Entropy of the two-species Widom–Rowlinson gas on a three-dimensional net with coordination 4 and 6

The infinite net has sites A and B in each cell (x,y,z). The bonds are A–A(1,0,0), A–B, A–B(0,−1,0), A–B(0,0,−1), A–B(1,−1,−1) and their translates, where a bare letter means cell 0. Each site is empty (0, with n = 0) or holds a particle a or b (n = 1). cᵢⱼ is 1 for two particles of different species and otherwise 0. The Boltzmann weight has a factor (1 − cᵢⱼ) for each bond. Z sums these weights on a box of N sites with free boundaries. Bound p = lim (ln Z)/N, the entropy per site.

Bounds are rounded outwards (lower ones down, upper ones up). Gaps and percentages come from the printed numbers, unless stated otherwise.

Give the states 0, a, b independent probabilities (1/2, 1/2, 0) on every site, which breaks no exclusion. No state has an entropy above p, so p ≥ 0.6931.

Order the sites by z, then y, then x, then letter, and write the weight as a product of one factor W per site, which depends on that site and on a few earlier ones, its shield. Summing over the last site turns its W into a number R(shield), and so on backwards, so each site multiplies Z by between min R and max R. Moving a positive factor from some sites in one W to their translates in another leaves p unchanged, and can make R more even. Each site is numbered 0, and its shield 1, 2, … is the first k of its list, but always includes those before the semicolon, with which it interacts.
A: A(−1,0,0), B(0,−1,0), B(0,0,−1), B(1,−1,−1); B(1,−1,0), B(1,0,−1), B(2,−1,−1), B(2,−1,0), B(2,0,−1)
B: A; B(1,−1,0), B(0,1,−1), B(1,0,−1), B(−1,0,0), B(0,−1,0), B(1,1,−1), B(−1,1,−1), B(0,0,−1)
Shield states are listed up to permuting the species. States that break an exclusion within the shield cannot occur, and are left out.

With nothing moved, only the sites that interact with site 0 matter.
A: W = (1 − c₀₁)(1 − c₀₂)(1 − c₀₃)(1 − c₀₄), so R(0000) = 3, R(000a) = R(00a0) = R(00aa) = R(0a00) = R(0a0a) = R(0aa0) = R(0aaa) = R(a000) = R(a00a) = R(a0a0) = R(a0aa) = R(aa00) = R(aa0a) = R(aaa0) = R(aaaa) = 2, and otherwise R = 1.
B: W = (1 − c₀₁), so R(0) = 3, R(a) = 2.
Hence 1 × 2 ≤ e^(2p) ≤ 3 × 3, and 0.346 ≤ p ≤ 1.099.

At k = 1, move factors from 1 of A to 0 of A and 1 of B to 0 of A.
A: W = (1 − c₀₁)(1 − c₀₂)(1 − c₀₃)(1 − c₀₄) · (3/4)^(n₀ − n₁) · (2/3)^n₀. The 41 sums run from R(00ab) = 1 to R(0000) = 1 + 2×1/2 = 2.
B: W = (1 − c₀₁) · (3/2)^n₁, and R = 3 always.
Hence 1 × 3 ≤ e^(2p) ≤ 2 × 3, and 0.549 ≤ p ≤ 0.896.

Next, arbitrary moved factors are optimized for each side separately, the lower one by a local search, which tries breaking the symmetry only up to k = 8. The upper bound is then the Markov entropy decomposition, which replaces the entropy per site by that of a site given its shield. Gaps are relative to Δ ≈ 0.735, the midpoint of the best bounds.
k | shield states | p ≥ | p ≤ | gap/Δ | time
1 | 43 | 0.710 | 0.882 | 23% | 0.2 s
2 | 46 | 0.710 | 0.832 | 17% | 0.2 s
3 | 55 | 0.710 | 0.832 | 17% | 0.3 s
4 | 82 | 0.710 | 0.791 | 11% | 0.3 s
5 | 244 | 0.710 | 0.785 | 10% | 0.5 s
6 | 649 | 0.710 | 0.782 | 9.8% | 0.9 s
7 | 1,945 | 0.710 | 0.768 | 7.9% | 2 s
8 | 5,833 | 0.710 | 0.765 | 7.5% | 8 s
9 | 16,039 | 0.710 | 0.759 | 6.7% | 19 s

Adding B(1,0,−1) for B at k = 4 divides the gap by 1.5, while adding B(0,1,−1) for B at k = 3 doesn't change it to the digits shown. The local search found no better lower bound with the larger shields, to the digits shown. The Bethe approximation, 0.7243, is not excluded by the bounds. At k = 5, the upper bound is 1.099 with nothing moved, 0.882 with one-site factors, 0.808 with pairs and 0.785 with triples, as with all factors. Leaving one site that doesn't interact with site 0 out of a k = 5 shield raises the unrounded upper bound by these shares of Δ: for A, B(1,−1,0) 0.83%; for B, B(1,−1,0) 6.3%, B(0,1,−1) 4.8%, B(1,0,−1) 4.8%, B(−1,0,0) under 0.001%.

The local distribution that attains the k = 9 upper bound has, uncertified, ⟨nᵢ⟩ = 0.445, against 0.500 in the product state. With an added weight w^(nᵢ) for each site, w = 2/3 gives p ≤ 0.595 and w = 3/2 gives p ≤ 0.958. As p is convex in ln w, with slope ⟨nᵢ⟩, chords to p ≥ 0.710 prove 0.28 ≤ ⟨nᵢ⟩ ≤ 0.62, averaged over sites.